Moment hierarchy for the spin-1/2 XXZ model on a modulated simple cubic lattice, J = (1, −0.3, 0.6), Δ = 0.5

Spins 1/2 with Pauli matrices X, Y, Z sit on an infinite simple cubic lattice with a periodic pattern of couplings. Its 3D cell has eight sites (A1 to A6, B1, B2), and A6(−1,0,0) is A6 shifted by (−1,0,0) cells. Each cell's 24 bonds form three symmetry classes:
class 1, J₁ = 1: A1–A6, A1–A6(−1,0,0), A2–A3, A2–A3(0,1,0), A4–A5, A4–A5(0,0,−1) (making chains)
class 2, J₂ = −0.3: A1–B1, A1–B1(0,1,0), A2–B2, A2–B2(−1,0,0), A3–B1, A3–B1(0,0,1), A4–B1, A4–B1(1,0,0), A5–B2, A5–B2(0,−1,0), A6–B2, A6–B2(0,0,−1) (making separate nets)
class 3, J₃ = 0.6: A1–A2, A1–A2(0,0,−1), A3–A5, A3–A5(−1,0,0), A4–A6, A4–A6(0,−1,0) (making chains)
H = Σ J (XᵢXⱼ + YᵢYⱼ + Δ ZᵢZⱼ) counts each bond once, with Δ = 0.5. Bound the ground-state energy per site, e.

Bounds and proved ranges are rounded outwards (lower ends down, upper ends up). Gaps and percentages come from the printed numbers.

Let t₁, t₂, t₃ be the means of ⟨XX + YY⟩ over each class and z₁, z₂, z₃ those of ⟨ZZ⟩ over each class. Then e = 0.75 t₁ − 0.45 t₂ + 0.45 t₃ + 0.375 z₁ − 0.225 z₂ + 0.225 z₃. Averaged over spin rotations about z, a bond has ⟨XX⟩ = ⟨YY⟩ = t/2. One bond splits into blocks with ZZ = −1 and 1, with levels −2.5, 1.5, 0.5 in class 1; −0.45, 0.75, −0.15 in class 2; −1.5, 0.9, 0.3 in class 3. Term by term, e ≥ −(3/4) × 2.5 − (3/2) × 0.45 − (3/4) × 1.5 = −3.6750.

Any state bounds e from above. These repeat a unit along the given cell vectors, perhaps with commuting or disjoint gates on top, so that interval arithmetic can evaluate them on the infinite lattice.
optimized unit | repeated by | e ≤
eight unentangled spins | (1,0,0) (0,1,0) (0,0,1) | −1.65 + 10⁻⁶
eight spins with 24 commuting gates exp(−iθSᶻSᶻ), one a bond, in local axes | (1,0,0) (0,1,0) (0,0,1) | −1.8358
one 16-site and one 8-site cluster | (1,1,−1) (1,0,1) (0,1,1) | −1.7765
one 16-site cluster joined by four 4-site gates | (1,0,0) (0,1,1) (0,1,−1) | −1.8295

The matrix ⟨P†Q⟩ over any list of operators is positive semidefinite in every state. A ground state averaged over symmetries keeps its energy, so entries can be equated under translations and 48 point operations, and many vanish or coincide by spin symmetries and time reversal. Optimizing over the remaining entries, or moments, is a semidefinite program, whose dual certificate is verified in interval arithmetic. Lists are centred on A1 and B1, with 1 included, and reach is the sum of an operator's sites' distances from the centre, in bonds. For example, with A1, A6, B1, A2 as sites 0 to 3, the matrix's real part includes
P \ Q | X₀ | X₁ | X₂ | iZ₀Y₂ | iZ₀Y₃
X₀ | 1 | (1/2)t₁ | (1/2)t₂ | (1/2)t₂ | (1/2)t₃
X₁ | (1/2)t₁ | 1 | ⟨X₁X₂⟩ | 0 | 0
X₂ | (1/2)t₂ | ⟨X₁X₂⟩ | 1 | −z₂ | 0
iZ₀Y₂ | (1/2)t₂ | 0 | −z₂ | 1 | ⟨X₁X₂⟩
iZ₀Y₃ | (1/2)t₃ | 0 | 0 | ⟨X₁X₂⟩ | 1

rung | operators added (how many at each centre) | moments | e ≥ | relative gap to −1.8358 | seconds
1 | X, Y, Z to reach 1 (21+21); H's own bond strings to reach 1 (18+18) | 18 | −2.0895 | 14% | <0.1
2 | X, Y, Z to reach 2 (75+75) | 64 | −2.0895 | 14% | <0.1
3 | other Pauli strings on bonds to reach 1 (36+36) | 64 | −1.9655 | 7.1% | <0.1
4 | products of spins two steps apart to reach 2 (297+297) | 794 | −1.9069 | 3.9% | 0.7
5 | three-spin products to reach 2 (405+405) | 794 | −1.9045 | 3.7% | 1
6 | X, Y, Z to reach 3 (189+189); H's own bond strings to reach 3 (108+108); other Pauli strings on bonds to reach 3 (216+216) | 3388 | −1.8822 | 2.5% | 24
Three-spin products live on connected triples.

Starting from rung 5's −1.9045, each group of operators is either dropped or extended by one shell, and the extensions' gains were used to choose rung 6:
operators | e ≥ if dropped | next reach (how many) | moments | e ≥ if extended
X, Y, Z | −1.9045 | 3 (189+189) | 2372 | −1.8895
H's own bond strings | −1.9045 | 3 (108+108) | 1733 | −1.9021
other Pauli strings on bonds | −1.9045 | 3 (216+216) | 1867 | −1.8945
products of spins two steps apart | −1.9533 | not run | – | –
three-spin products | −1.9069 | 3 (1215+1215) | 2734 | −1.8899
Dropping products of spins two steps apart costs most, 0.0488 or 71% of that rung's gap. Of the extensions that were run, that of X, Y, Z gains most, 0.015 or 22% of that rung's gap. Adding other Pauli strings on bonds gained 0.124 at first, but none of that is lost by dropping them now.

Rung 6 raises the −3.6750 found by hand to −1.8822, with a separate certificate that isn't printed. So −1.8822 ≤ e ≤ −1.8358, which is 0.1858 to 0.2322 below the unentangled state's −1.65. Quantum Monte Carlo on 1728 sites at temperature 1/10 gives an uncertified −1.8499 ± 0.0007, 70% of the way from the lower bound to the upper. Minimizing and maximizing a mean under rung 5 and e ≤ −1.8358 bounds it too.
symmetry-averaged mean | rung 6, uncertified | best trial state | proved range
t₁ | −1.173 | −1.141 | −1.290 to −1.003
t₂ | 0.967 | 0.952 | 0.670 to 1.089
t₃ | −0.996 | −0.988 | not run
z₁ | −0.261 | −0.230 | not run
z₂ | −0.042 | −0.028 | not run
z₃ | −0.137 | −0.117 | −0.334 to 0.032
XX on A1–A3 (2 steps) | 0.432 | not run | 0.284 to 0.512
XX on A1–B2 (2 steps) | −0.476 | not run | −0.525 to −0.331
XX on A1–A5 (3 steps) | −0.428 | not run | −0.544 to −0.185
XX on A1–A2(1,0,0) (3 steps) | −0.428 | not run | not run
XX on A1–A3(1,0,0) (4 steps) | 0.433 | not run | not run

At other values of Δ, rung 5 and a state with commuting gates, its repeating unit and angles chosen afresh for each row, give these bounds, beside some of the rung's uncertified means:
Δ | e ≥ | e ≤ | relative gap | z₁ | z₂ | z₃ | XX on A1–A3
−0.1 | −1.7903 | −1.7348 | 3.2% | −0.18 | −0.10 | −0.10 | 0.48
0.1 | −1.8212 | −1.7622 | 3.3% | −0.21 | −0.09 | −0.11 | 0.47
0.3 | −1.8590 | −1.7960 | 3.5% | −0.24 | −0.07 | −0.13 | 0.45
0.7 | −1.9593 | −1.8810 | 4.2% | −0.31 | −0.02 | −0.17 | 0.41
0.9 | −2.0296 | −1.9312 | 5.1% | −0.39 | 0.07 | −0.23 | 0.37
1.3 | −2.4328 | −2.3938 | 1.6% | −0.85 | 0.83 | −0.79 | 0.06